20 particles with the Coulomb repulsion 1/r in a periodic 3D cell

20 identical classical particles lie in a periodic cell of volume 20, which is a right prism over a 60° rhombus, with c/a = √(8/3). They and their images interact by v(r) = 1/r, in a uniform neutralizing background. Enclose e₀, the least value of the energy per particle e.

Bounds, including those on the frustration, are rounded outwards (lower ones down, upper ones up). Gaps come from the printed bounds.

The edges are 2.418, 2.418, 3.949, and the wave exp(2πik·x) with indices (n₁ n₂ n₃) has k² = q/140.353, where q = 32n₁² + 32n₂² + 9n₃² − 32n₁n₂. Take Ewald's split v = s + w with s = erfc(√π r)/r, and let a hat denote the Fourier transform. Then e = b + ½ Σ s(r) + ½ Σ m ŵ(k). The first sum is over a particle's partners and images, averaged over particles, and the second over k ≠ 0, with m = |Σ exp(2πik·x)|²/400. The constant is b = [−ŝ(0) − w(0)]/2 = −1.5. Both sums are nonnegative, and a particle's own images give 1.67×10⁻⁹, so e₀ ≥ −1.5000.

A Bravais lattice fits if its reciprocal basis has integer indices with determinant ±20. The best found are:
basis | q | first three r (partners) | ½ Σ s | ½ Σ m ŵ | e, at most
(1 2 2) (2 0 −2) (1 2 −3) | 132, 164, 177 | 1.016 (2), 1.047 (2), 1.119 (2) | 0.03045 | 0.03508 | −1.4344
(2 0 1) (0 2 2) (2 2 −2) | 137, 164, 164 | 1.016 (4), 1.151 (2), 1.209 (6) | 0.0310 | 0.0348 | −1.4342
(2 2 1) (1 0 4) (2 0 −2) | 137, 176, 164 | 0.995 (2), 1.016 (2), 1.151 (2) | 0.0319 | 0.0351 | −1.4330
(1 2 −2) (2 2 2) (1 −1 −3) | 132, 164, 177 | 0.957 (2), 1.088 (2), 1.151 (2) | 0.03310 | 0.03672 | −1.4301
The best of 304 numerical descents is lower by 0.0022. A particle's nearest partners average 6 at 1.05 and 6 at 1.21, and its verified energy gives e₀ ≤ −1.4366.

Following Delsarte and Yudin, move a function g(x) = Σ g_k cos(2πk·x)/20 from the first sum to the second. Both stay nonnegative if g lies below s summed over images and g_k ≥ −ŵ(k), and the bound rises by [g₀ − g(0)]/2. Linear programs find g, and Taylor bounds on boxes prove the inequality. Gaps are relative to the 0.0634 between b and the upper bound. Unused waves have g_k = 0, so their ½ Σ m ŵ is dropped, which is listed for the best trial on the same scale. The relaxed (dual) optimum can give an unused wave an impossible m ≤ −0.002, and the first with k² < 5.5 is named.
q up to | waves | lower bound | gap | dropped | violated | seconds
41 | 22 | −1.4911 | 86% | 53% | m(1 1 2) = −0.30 | 0.1
96 | 42 | −1.4808 | 70% | 53% | m(2 1 1) = −0.22 | 0.3
164 | 110 | −1.4610 | 38% | 9.6% | m(2 1 4) = −0.024 | 0.4
324 | 312 | −1.4415 | 7.7% | 0.13% | m(3 2 4) = −0.19 | 0.7
513 | 590 | −1.4405 | 6.2% | under 0.1% | m(4 4 1) = −0.023 | 2.3
681 | 916 | −1.4405 | 6.2% | under 0.1% | m(2 2 8) = −0.18 | 3.0
So −1.4405 ≤ e₀ ≤ −1.4366.

Some waves of the best certificate, with m averaged over those related by symmetry (uncertified; 0 means zero within the solvers' tolerance):
indices | number | q | k | ŵ | ŵ + g_k | m, relaxed | m, trial
(0 0 1) | 2 | 9 | 0.253 | 4.06 | 4.09 | 0 | 8×10⁻⁸
(1 1 0) | 6 | 32 | 0.477 | 0.682 | 0.679 | 0 | 0
(0 0 2) | 2 | 36 | 0.506 | 0.554 | 0.555 | 0 | 2×10⁻⁸
(1 1 2) | 12 | 68 | 0.696 | 0.143 | 0.125 | 0 | 0
(0 0 3) | 2 | 81 | 0.760 | 0.0900 | 0.0773 | 0 | 6×10⁻⁸
(2 1 0) | 6 | 96 | 0.827 | 0.0543 | 0.0288 | 0 | 0
(2 1 1) | 12 | 105 | 0.865 | 0.0406 | 0.0184 | 0 | 0
(1 1 3) | 12 | 113 | 0.897 | 0.0315 | 0.0161 | 0 | 0
(2 2 0) | 6 | 128 | 0.955 | 0.0199 | 0.0011 | 0 | 0.040
(2 1 2) | 12 | 132 | 0.970 | 0.0176 | 0.0017 | 0 | 0
(2 2 1) | 12 | 137 | 0.988 | 0.0152 | 0 | 0.099 | 0.11
(0 0 4) | 2 | 144 | 1.013 | 0.0124 | 0.0016 | 0 | 1×10⁻⁶
(2 2 2) | 12 | 164 | 1.081 | 0.00693 | 0 | 0.19 | 0.38
(1 1 4) | 12 | 176 | 1.120 | 0.00494 | 0 | 0.14 | 0
(2 1 3) | 12 | 177 | 1.123 | 0.00480 | 0 | 0.22 | 0
(2 2 3) | 12 | 209 | 1.220 | 0.00199 | 0 | 0.15 | 0.37
(3 2 0) | 12 | 224 | 1.263 | 0.00133 | 0 | 0.12 | 0
(0 0 5) | 2 | 225 | 1.266 | 0.00129 | 0 | 0.31 | 1
(3 2 1) | 24 | 233 | 1.288 | 0.00104 | 0 | 0.084 | 0
(2 1 4) | 12 | 240 | 1.308 | 0.000865 | 0.0011 | 0 | 0
(2 2 4) | 12 | 272 | 1.392 | 0.000373 | 0.00041 | 0 | 0.11
Over all waves, and from unrounded values, the trial's ½ Σ (ŵ + g_k) m is 14% of the gap, with 7% from (2 2 4), and its pairs' s − g is the rest.

The infinite bcc crystal has e = −1.44423. This cell provably frustrates it, by between 0.0037 and 0.0077 per particle.